Lattice gas on a chain with the infinite-range repulsion 243(1/3)ʳ, altered at short range

Each site of an infinite chain holds at most one classical particle, and every pair at distance r costs V(r) = 243(1/3)ʳ, except that V(1) = 3, V(2) = 3 and V(3) = 3. Bound the least energy per site, E₀, over all configurations of density θ = 2/9, 3/11, 3/7 or 7/11.

Bounds, including those on the terms of a sum, are rounded outwards (lower ones down, upper ones up) after allowing for numerical error, so even a round value can move by one in the last place. Gaps come from the printed bounds.

Number the particles along the chain. The distance from one to its k-th successor is an integer with mean k/θ. If a potential U is convex, Jensen's inequality says that it costs least when that distance takes only the two nearest integers. Summing over k gives Hubbard's lower bound.

Here V = 3, 3, 3, 3, 1, 1/3, … is not convex, as its second difference is −2 at r = 4. The greatest convex U below V differs from it in U(2) = 37/15, U(3) = 29/15, U(4) = 7/5 and U(5) = 13/15.

Another bound treats distances below R exactly, by a linear program over the frequencies of R-site windows. The positive tail can be dropped, or kept as a convex potential by extending it linearly inwards. For R = 4 the extension is 9, 7 and 5 at r = 1, 2 and 3, which leaves −6, −4 and −2 for the windows. Hubbard's bound on the convex part is then added to theirs.

At θ = 2/9, k = 1 to 2 cost at least (U(4) + U(5))/2 ≥ 1.13333 and U(9) ≥ 0.01234 per particle. Each further 2 in k adds 9 to the distances, and all those terms add at least 0.00010. The sum, times θ, gives E₀ ≥ 0.25461. The most even pattern, 100010000 repeated, has E ≤ 0.44722. Domains that repeat 100000 on 2/15 and 1100000100000 on 13/15 of the chain do better, with E ≤ 0.26675. So Hubbard's bound leaves a gap of 4.6% of that energy. The table gives the lower bounds from windows, with their gaps.

R | tail dropped | tail kept
4 | 0 (100%) | −2.21946 (932%)
6 | 0.19999 (25%) | 0.25461 (4.6%)
8 | 0.26666 (0.034%) | 0.26120 (2.1%)
10 | 0.26666 (0.034%) | 0.26656 (0.071%)

So 0.26666 ≤ E₀ ≤ 0.26675.

At θ = 3/11, k = 1 to 3 cost at least (U(3) + 2U(4))/3 ≥ 1.577777, (2U(7) + U(8))/3 ≥ 0.086419 and U(11) ≥ 0.001371 per particle. Each further 3 in k adds 11 to the distances, and all those terms add at least 0.000028. The sum, times θ, gives E₀ ≥ 0.45425. The most even pattern, 10010001000 repeated, has E ≤ 0.84214. Domains that repeat 1100000100000 on 13/55 and 1100000 on 42/55 of the chain do better, with E ≤ 0.46268. So Hubbard's bound leaves a gap of 1.8%.

R | tail dropped | tail kept
4 | 0.09090 (80%) | −2.24878 (586%)
6 | 0.38181 (17%) | 0.45425 (1.8%)
8 | 0.45858 (0.89%) | 0.45784 (1.0%)
10 | 0.46262 (0.013%) | 0.46193 (0.16%)

So 0.46262 ≤ E₀ ≤ 0.46268.

At θ = 3/7, k = 1 to 3 cost at least (2U(2) + U(3))/3 ≥ 2.28888, (U(4) + 2U(5))/3 ≥ 1.04444 and U(7) ≥ 0.11111 per particle. Each further 3 in k adds 7 to the distances, and all those terms add at least 0.01041. The sum, times θ, gives E₀ ≥ 1.4806. The most even pattern, 1010100 repeated, has E ≤ 2.0521. Repeating 1110000 does better, with E ≤ 1.5840. So Hubbard's bound leaves a gap of 6.5%.

R | tail dropped | tail kept
4 | 0.8571 (46%) | −1.6623 (205%)
6 | 1.4285 (9.8%) | 1.5758 (0.52%)
8 | 1.5714 (0.80%) | 1.5758 (0.52%)
10 | 1.5837 (0.019%) | 1.5829 (0.069%)

So 1.5837 ≤ E₀ ≤ 1.5840.

At θ = 7/11, k = 1 to 7 cost at least (3U(1) + 4U(2))/7 ≥ 2.69523, (6U(3) + U(4))/7 ≥ 1.85714, (2U(4) + 5U(5))/7 ≥ 1.01904, (5U(6) + 2U(7))/7 ≥ 0.26984, (U(7) + 6U(8))/7 ≥ 0.04761, (4U(9) + 3U(10))/7 ≥ 0.00881 and U(11) ≥ 0.00137 per particle. Each further 7 in k adds 11 to the distances, and all those terms add at least 0.00033. The sum, times θ, gives E₀ ≥ 3.7541. The most even pattern, 11011011010 repeated, has E ≤ 5.0270. Domains that repeat 1111001111000 on 13/22 and 111100 on 9/22 of the chain do better, with E ≤ 4.7285. So Hubbard's bound leaves a gap of 21%.

R | tail dropped | tail kept
4 | 2.9090 (38%) | 1.5723 (67%)
6 | 4.4545 (5.8%) | 4.7087 (0.42%)
8 | 4.7095 (0.40%) | 4.7210 (0.16%)
10 | 4.7264 (0.044%) | 4.7279 (0.013%)

So 4.7279 ≤ E₀ ≤ 4.7285.

The linear programs took 0.6 s.